A particle in a polyiamond of 16 triangles

·· ·· ·· ▲A ·· ·· ·· ··
·· ·· ▲B ▼C ▲D ▼E ▲F ··
▼G ▲H ▼I ▲J ▼K ▲L ▼M ▲N
·· ·· ·· ▼O ·· ·· ·· ▼P

These equilateral triangles of side 1 are joined along their common edges. Bound the lowest eigenvalue λ₁ of the continuum −∇² with hard walls. Is the uncorrected Crouzeix–Raviart level a lower bound?

Bounds are rounded outwards (lower ones down, upper ones up), and the tabulated levels μ are rounded down. Gaps and percentages come from the printed numbers.

The area is 4√3, so Faber–Krahn gives λ₁ ≥ 2.622. Along the three lattice directions, chord lengths ℓ are at most (4, 3, 3) in K; (3, 3, 3) in C, D and E; (4, 3, 2) in I, J, L and M. Each chord costs at least π²/ℓ², |∇ψ|² is 2/3 of the three squared derivatives' sum, and no triangle, listed or not, has a smaller Σ1/ℓ² than the first, so λ₁ ≥ (2π²/3)(1/16 + 1/9 + 1/9) ≥ 1.873.

Crouzeix–Raviart functions are linear on each triangle and match only at edge midpoints. Their lowest level μ obeys μu = 16u − 4s, where s sums u over the other edges of an edge's two triangles. By Collatz–Wielandt, the largest s/u for any positive u on the 17 inner edges bounds μ from below:

edge | u | s | s/u ≤
AC | 42 | 55 + 80 = 135 | 3.215
BC | 55 | 42 + 55 + 80 = 177 | 3.219
BI | 55 | 55 + 46 + 76 = 177 | 3.219
CD | 80 | 42 + 55 + 64 + 95 = 256 | 3.200
DE | 64 | 80 + 95 + 29 = 204 | 3.188
DK | 95 | 80 + 64 + 91 + 70 = 305 | 3.211
EF | 29 | 64 + 28 = 92 | 3.173
FM | 28 | 29 + 38 + 23 = 90 | 3.215
GH | 15 | 46 | 3.067
HI | 46 | 55 + 15 + 76 = 146 | 3.174
IJ | 76 | 55 + 46 + 91 + 52 = 244 | 3.211
JK | 91 | 95 + 76 + 52 + 70 = 293 | 3.220
JO | 52 | 76 + 91 = 167 | 3.212
KL | 70 | 95 + 91 + 38 = 224 | 3.200
LM | 38 | 28 + 70 + 23 = 121 | 3.185
MN | 23 | 28 + 38 + 8 = 74 | 3.218
NP | 8 | 23 | 2.875

So μ ≥ 16 − 4×293/91 = 284/91, from JK. Liu's bound 1/λ₁ ≤ 1/μ + (0.1893h)² allows for what such functions miss on triangles of side h. With h = 1 it gives λ₁ ≥ 2.806. From above, take a continuous piecewise linear ψ with these values on the lattice with h = 1/2, where dots lie on the wall:

                 ·
               ·   ·
             ·   6   ·   ·   ·
           ·  11  15  13   8   ·
 ·   ·   ·  10  18  20  16   8   ·
   ·   1   5  12  15  13   9   4   ·
     ·   ·   ·   6   ·   ·   ·   1   ·
               ·   ·           ·   ·
                 ·               ·

With Σψ² = 2457 and Σψψ′ = 5577 over neighbouring pairs, λ₁ ≤ 32(7371 − 5577)/(7371 + 5577) ≤ 4.434. On finer meshes, the same two methods give:

h | edges | μ | lower | upper | gap/upper | time
1/2 | 82 | 3.711 | 3.591 | 4.431 | 19% | 20 ms
1/4 | 356 | 3.8868 | 3.853 | 4.104 | 6.1% | 20 ms
1/8 | 1480 | 3.9445 | 3.9358 | 4.0125 | 1.9% | 50 ms
1/16 | 6032 | 3.9635 | 3.9613 | 3.9855 | 0.61% | 0.4 s (also bounding λ₂ to λ₅)

Given λ₂ ≥ 7.46 from the last mesh, Lehmann–Goerisch with 1825 quartic functions narrows this to 3.973192 ≤ λ₁ ≤ 3.973266.

At h = 1, μ ≈ 3.177. With λ₁ ≈ 3.9732, and from h = 1 to 1/16, μ/λ₁ − 1 is −20%, −6.6%, −2.2%, −0.72% and −0.24%. So μ isn't seen to exceed λ₁ on these meshes, though only Liu's term guarantees a bound. That term accounts for 31% of the slack at h = 1/2 and 18% at 1/16.